The order of the low levels of two electrons on charges 1/2, 1/2, 3/2, 1/2 and 1/2 (trigonal bipyramid, R = 2.5 bohr)

Two electrons move in the continuum around fixed point charges: X(1) and X(2) are the poles of a trigonal bipyramid with every edge R, and X(3), X(4) and X(5) go round its equator, where R = 2.5. In atomic units Ĥ = h₁ + h₂ + 1/r₁₂, with h = −∇²/2 − (1/2)/r_X(1) − (1/2)/r_X(2) − (3/2)/r_X(3) − (1/2)/r_X(4) − (1/2)/r_X(5). Energies omit the Coulomb energy among the centres, 5·(1/4)/2.5 + 4·(3/4)/2.5 + (1/4)/4.082 ≈ 1.761. The point group is C2v, with X(1) at (0, 2.04, −0.41), X(3) at (0, 0, 1.03) and X(4) at (1.25, 0, −1.13) and the others placed by symmetry. Levels are numbered 1¹A₁, 2¹A₁, … in each sector. How much of their order can be proved?

Bounds are rounded outwards (lower ones down, upper ones up). Gaps come from the printed numbers.

The states of h below −0.297 are counted by the eigenvalues above 1 of its Birman–Schwinger kernel. Expanding that in 1425 Sturmians, with a bound on the rest, shows that eigenvalue number 30 is at most 0.957, so there are only 29: 12×a₁ + 7×b₂ + 7×b₁ + 3×a₂. Gaussian orbitals |i⟩ approximate those, and 3×a₁ + b₂ + b₁ more allow for correlation. Bounds on their residuals prove h ≥ Σ eᵢ|i⟩⟨i| − 0.297(1 − P), where P projects on all 34. These are the main ones used below, with their radius about the centre of charge, their mean inverse distance from each kind of centre (which shows where they sit) and their e:

orbital | √⟨r²⟩ | ⟨1/r_X(1)⟩ | ⟨1/r_X(3)⟩ | ⟨1/r_X(4)⟩ | e
1a₁ | 1.44 | 0.42 | 1.45 | 0.43 | −1.9484
2a₁ | 2.11 | 0.45 | 0.60 | 0.60 | −1.2352
1b₂ | 2.43 | 0.55 | 0.47 | 0.39 | −1.0850
1b₁ | 2.43 | 0.37 | 0.46 | 0.52 | −1.0180
3a₁ | 3.3 | 0.36 | 0.46 | 0.31 | −0.8107
4a₁ | 3.3 | 0.39 | 0.36 | 0.37 | −0.7024
2b₁ | 3.4 | 0.29 | 0.38 | 0.39 | −0.6525
2b₂ | 3.5 | 0.35 | 0.37 | 0.31 | −0.6523
5a₁ | 3.7 | 0.31 | 0.35 | 0.35 | −0.6347
1a₂ | 3.7 | 0.32 | 0.31 | 0.31 | −0.6099

Without repulsion a configuration has its bare energy, the sum of its e. A state with an electron outside P is only known to lie above −1.9484 − 0.297 = −2.2454, a ceiling on every bound from these orbitals. Bazley's projection restores part of the repulsion: by Cauchy–Schwarz, 1/r₁₂ is at least the operator that is (Q r₁₂ Q)⁻¹ on a set Q of configurations and 0 elsewhere, so that replacement lowers every level. Here Q holds all 1156 products, and the true Ĥ in the same space gives upper bounds (46 s). Each gap is relative to the level's distance below the one-electron ion at −1.948.

level | leading configuration (uncertified) | its bare energy | lower | upper | gap
1¹A₁ | (1a₁)² 85% | −1.9484 − 1.9484 = −3.8968 | −3.178 | −3.135 | 3.6%
1³A₁ | 1a₁ 2a₁ 97% | −1.9484 − 1.2352 = −3.1836 | −2.796 | −2.786 | 1.2%
2¹A₁ | 1a₁ 2a₁ 76% | −1.9484 − 1.2352 = −3.1836 | −2.676 | −2.637 | 5.7%
1³B₂ | 1a₁ 1b₂ 95% | −1.9484 − 1.0850 = −3.0334 | −2.655 | −2.643 | 1.7%
1¹B₂ | 1a₁ 1b₂ 89% | −1.9484 − 1.0850 = −3.0334 | −2.613 | −2.591 | 3.4%
1³B₁ | 1a₁ 1b₁ 94% | −1.9484 − 1.0180 = −2.9664 | −2.592 | −2.579 | 2.1%
1¹B₁ | 1a₁ 1b₁ 87% | −1.9484 − 1.0180 = −2.9664 | −2.557 | −2.535 | 3.7%
2³A₁ | 1a₁ 3a₁ 91% | −1.9484 − 0.8107 = −2.7591 | −2.432 | −2.423 | 1.9%
3¹A₁ | 1a₁ 3a₁ 75% | −1.9484 − 0.8107 = −2.7591 | −2.405 | −2.388 | 3.9%
3³A₁ | 1a₁ 4a₁ 78% | −1.9484 − 0.7024 = −2.6508 | −2.352 | −2.342 | 2.5%
4¹A₁ | 1a₁ 4a₁ 77% | −1.9484 − 0.7024 = −2.6508 | −2.340 | −2.327 | 3.4%
4³A₁ | 1a₁ 5a₁ 74% | −1.9484 − 0.6347 = −2.5831 | −2.315 | −2.307 | 2.2%
2³B₂ | 1a₁ 2b₂ 82% | −1.9484 − 0.6523 = −2.6007 | −2.304 | −2.296 | 2.3%
5¹A₁ | 1a₁ 5a₁ 71% | −1.9484 − 0.6347 = −2.5831 | −2.299 | −2.285 | 4.2%
2³B₁ | 1a₁ 2b₁ 82% | −1.9484 − 0.6525 = −2.6009 | −2.297 | −2.288 | 2.6%
2¹B₂ | 1a₁ 2b₂ 74% | −1.9484 − 0.6523 = −2.6007 | −2.295 | −2.285 | 3.0%
1³A₂ | 1a₁ 1a₂ 86% | −1.9484 − 0.6099 = −2.5583 | −2.291 | −2.281 | 3.0%
1¹A₂ | 1a₁ 1a₂ 84% | −1.9484 − 0.6099 = −2.5583 | −2.290 | −2.280 | 3.0%
2¹B₁ | 1a₁ 2b₁ 72% | −1.9484 − 0.6525 = −2.6009 | −2.289 | −2.278 | 3.3%

The same calculation puts every other level at −2.272 or above, so exactly 10·1 + 9·3 = 37 states lie lower, counting each level's spin and spatial degeneracy. The proved order is 1¹A₁ < 1³A₁ < {2¹A₁, 1³B₂} < {1¹B₂, 1³B₁} < 1¹B₁ < 2³A₁ < 3¹A₁ < 3³A₁ < 4¹A₁ < 4³A₁ < {2³B₂, 5¹A₁, 2³B₁, 2¹B₂, 1³A₂, 1¹A₂, 2¹B₁}, with chains of overlapping enclosures in braces. Within braces, 2³B₂ lies below 2¹B₂, 1³A₂, 1¹A₂ and 2¹B₁.

Separate Temple–Lehmann bounds with correlated Gaussians narrow 1¹A₁ to [−3.141515, −3.141410], 1³A₁ to [−2.788601, −2.788368], 2¹A₁ to [−2.6471, −2.6451] and 1³B₂ to [−2.645407, −2.645245].

Where one configuration makes up at least half of both a triplet and a singlet of the same symmetry, the best of these enclosures test Hund's rule. The means are those of the pure configuration in each spin:

configuration | levels | ⟨r₁₂⟩ | ⟨1/r₁₂⟩ | singlet − triplet | lower level
1a₁ 2a₁ | 1³A₁, 2¹A₁ | 2.74, 2.37 | 0.418, 0.591 | [0.141268, 0.143501] | triplet
1a₁ 1b₂ | 1³B₂, 1¹B₂ | 2.78, 2.50 | 0.415, 0.506 | [0.032245, 0.054407] | triplet
1a₁ 1b₁ | 1³B₁, 1¹B₁ | 2.80, 2.54 | 0.414, 0.500 | [0.022, 0.057] | triplet
1a₁ 3a₁ | 2³A₁, 3¹A₁ | 3.19, 3.09 | 0.365, 0.441 | [0.018, 0.044] | triplet
1a₁ 4a₁ | 3³A₁, 4¹A₁ | 3.45, 3.40 | 0.342, 0.373 | [0.002, 0.025] | triplet
1a₁ 5a₁ | 4³A₁, 5¹A₁ | 3.89, 3.86 | 0.308, 0.341 | [0.008, 0.030] | triplet
1a₁ 2b₂ | 2³B₂, 2¹B₂ | 3.50, 3.44 | 0.342, 0.376 | [0.001, 0.019] | triplet
1a₁ 2b₁ | 2³B₁, 2¹B₁ | 3.41, 3.35 | 0.349, 0.383 | [−0.001, 0.019] | undecided
1a₁ 1a₂ | 1³A₂, 1¹A₂ | 3.78, 3.77 | 0.305, 0.313 | [−0.009, 0.011] | undecided